A particle in a polyomino of 22 squares

· A B · · ·
· C D · · ·
E F G H I ·
J K L M N O
P Q R S T U
· V · · · ·

A to V are unit squares. Bound the lowest eigenvalue λ of the continuum −∇² in the lettered region, with ψ = 0 on its walls. Is the five-point finite-difference eigenvalue a bound here?

Bounds are rounded outwards (lower ones down, upper ones up). Gaps and percentages come from the printed bounds.

Enlarging the region lowers λ, so the enclosing 6×6 box gives λ ≥ π²(1/36 + 1/36) ≥ 0.5483. Rounding it into a disc of the same area 22 also lowers it (Faber–Krahn), so λ ≥ 2.4048²π/22 ≥ 0.8258. Along a wall-to-wall chord of length ℓ, the kinetic energy is at least π²/ℓ² per unit probability. Summed over the axis-parallel chords through a point, 1/ℓ² is 1/36 + 1/36 = 1/18 in K and Q; 1/36 + 1/25 = 61/900 in F, L and R; 1/25 + 1/25 = 2/25 in G; 1/36 + 1/9 = 5/36 in J, M, N, P, S and T; 1/25 + 1/9 = 34/225 in E, H and I; 1/36 + 1/4 = 5/18 in A, C, O and U; and no less in B, D and V. So λ ≥ π²/18 ≥ 0.5483.

The inscribed 5×3 rectangle EFGHIJKLMNPQRST gives λ ≤ 34π²/225 ≤ 1.492. A better trial state mixes the normalized ground states of three rectangles, each extended by zero: u₁ on EFGHIJKLMNPQRST (5×3, level 1.492), u₂ on JKLMNOPQRSTU (6×2, level 2.742) and u₃ on ABCDFGKLQR (2×5, level 2.863). Where they overlap, (∫uᵢuⱼ, ∫∇uᵢ·∇uⱼ) is (0.770, 1.06) for u₁u₂; (0.540, 0.427) for u₁u₃; (0.282, 0.190) for u₂u₃. These are rounded to the safe side, and ψ = 10u₁ + u₂ + 2u₃ has ∫ψ² ≥ 143.128 and ∫|∇ψ|² ≤ 202.434, so λ ≤ 1.415.

Hersch's method gives each shared edge its own number p, and adds p∫ψ² over that edge to the energy on one side and −p∫ψ² on the other, which changes nothing in total. Each square then separates into intervals with these Robin coefficients at their ends (∞ at walls), and λ is at least the lowest square's level. The table gives each interval's two coefficients and its ground state, with rounded constants and coordinates measured within the square, and adds up the exact levels, each rounded down.

square | x ends: ground state | y ends: ground state | level ≥
A | (∞, 0.02): sin(1.58x) | (−1.4, ∞): sinh(1.14(1−y)) | 2.507 − 1.301 = 1.206
B | (−0.02, ∞): sin(1.56(1−x)) | (−1.38, ∞): sinh(1.11(1−y)) | 2.427 − 1.231 = 1.196
C | (∞, −0.1): sin(1.50x) | (−1.08, 1.4): sinh(1.04(1−y) + 0.96) | 2.263 − 1.084 = 1.179
D | (0.1, ∞): sin(1.63(1−x)) | (−1.23, 1.38): sinh(1.22(1−y) + 1.4) | 2.663 − 1.480 = 1.183
E | (∞, −1.26): sinh(0.907x) | (−0.22, ∞): sin(1.42(1−y)) | −0.822 + 2.007 = 1.185
F | (1.26, −0.14): sin(0.824x + 0.58) | (−0.21, 1.08): sin(0.703(1−y) + 0.58) | 0.678 + 0.494 = 1.172
G | (0.14, 0.65): cos(0.831x − 0.17) | (−0.26, 1.23): sin(0.698(1−y) + 0.52) | 0.690 + 0.487 = 1.177
H | (−0.65, 0.69): sinh(0.635(1−x) + 1.6) | (−0.41, ∞): sin(1.26(1−y)) | −0.404 + 1.575 = 1.171
I | (−0.69, ∞): sin(0.935(1−x)) | (−0.89, ∞): sin(0.568(1−y)) | 0.874 + 0.322 = 1.196
J | (∞, −0.83): sin(0.702x) | (0.52, 0.22): cos(0.824y − 0.56) | 0.492 + 0.678 = 1.170
K | (0.83, −0.15): cos(0.671x − 0.89) | (0.59, 0.21): cos(0.849y − 0.61) | 0.450 + 0.721 = 1.171
L | (0.15, 0.25): cos(0.620x − 0.24) | (0.62, 0.26): cos(0.891y − 0.61) | 0.384 + 0.794 = 1.178
M | (−0.25, 0.66): cos(0.464x + 0.49) | (0.65, 0.41): cos(0.981y − 0.59) | 0.215 + 0.962 = 1.177
N | (−0.66, 1.64): sinh(0.278(1−x) + 0.17) | (0.55, 0.89): cos(1.12y − 0.45) | −0.078 + 1.264 = 1.186
O | (−1.64, ∞): sinh(1.48(1−x)) | (0.5, ∞): sin(1.84(1−y)) | −2.184 + 3.373 = 1.189
P | (∞, −1.04): sinh(0.348x) | (∞, −0.52): sin(1.14y) | −0.121 + 1.309 = 1.188
Q | (1.04, 0.06): cos(0.915x − 0.85) | (2.96, −0.59): sin(0.587y + 0.20) | 0.836 + 0.344 = 1.180
R | (−0.06, 0.2): cos(0.350x + 0.17) | (∞, −0.62): sin(1.03y) | 0.122 + 1.057 = 1.179
S | (−0.2, 0.55): cos(0.463x + 0.41) | (∞, −0.65): sin(0.990y) | 0.214 + 0.979 = 1.193
T | (−0.55, 1.06): sinh(0.250(1−x) + 0.24) | (∞, −0.55): sin(1.11y) | −0.063 + 1.234 = 1.171
U | (−1.06, ∞): sinh(0.427(1−x)) | (∞, −0.5): sin(1.17y) | −0.183 + 1.358 = 1.175
V | (∞, ∞): sin(πx) | (∞, −2.96): sinh(2.94y) | 9.869 − 8.665 = 1.204

Hence λ ≥ 1.170, set by J. Subdividing tightens this. Each row below uses the optimal p on its grid for the lower bound, and Rayleigh–Ritz with piecewise biquadratic functions for the upper one. Graded parts grow as 1:3:5:… from both ends.

parts per side | numbers p | functions | lower | upper | gap/upper | time
1 | 32 | 65 | 1.178 | 1.254 | 6.1% | 10 ms
2 equal | 152 | 305 | 1.205 | 1.246 | 3.3% | 30 ms
4 equal | 656 | 1313 | 1.223 | 1.243 | 1.6% | 70 ms
8 equal | 2720 | 5441 | 1.2327 | 1.2410 | 0.67% | 0.3 s
8 graded | 2720 | 5441 | 1.2360 | 1.2403 | 0.35% | 0.3 s
16 graded | 11072 | 22145 | 1.2389 | 1.2402 | 0.10% | 1.7 s

The certificate's 1.170 closes 83% of the gap between Faber–Krahn's 0.8258 and the upper bound 1.2402.

On a box, the five-point Laplacian always underestimates λ. On this region it gives, in floating point:

spacing | inner points | eigenvalue | verdict
1/2 | 65 | 1.2723 | too high
1/3 | 163 | 1.2630 | too high
1/4 | 305 | 1.2571 | too high
1/6 | 721 | 1.2509 | too high
1/8 | 1313 | 1.2478 | too high
1/12 | 3025 | 1.2448 | too high
1/16 | 5441 | 1.2434 | too high
1/24 | 12385 | 1.2421 | too high

So it is not a lower bound here.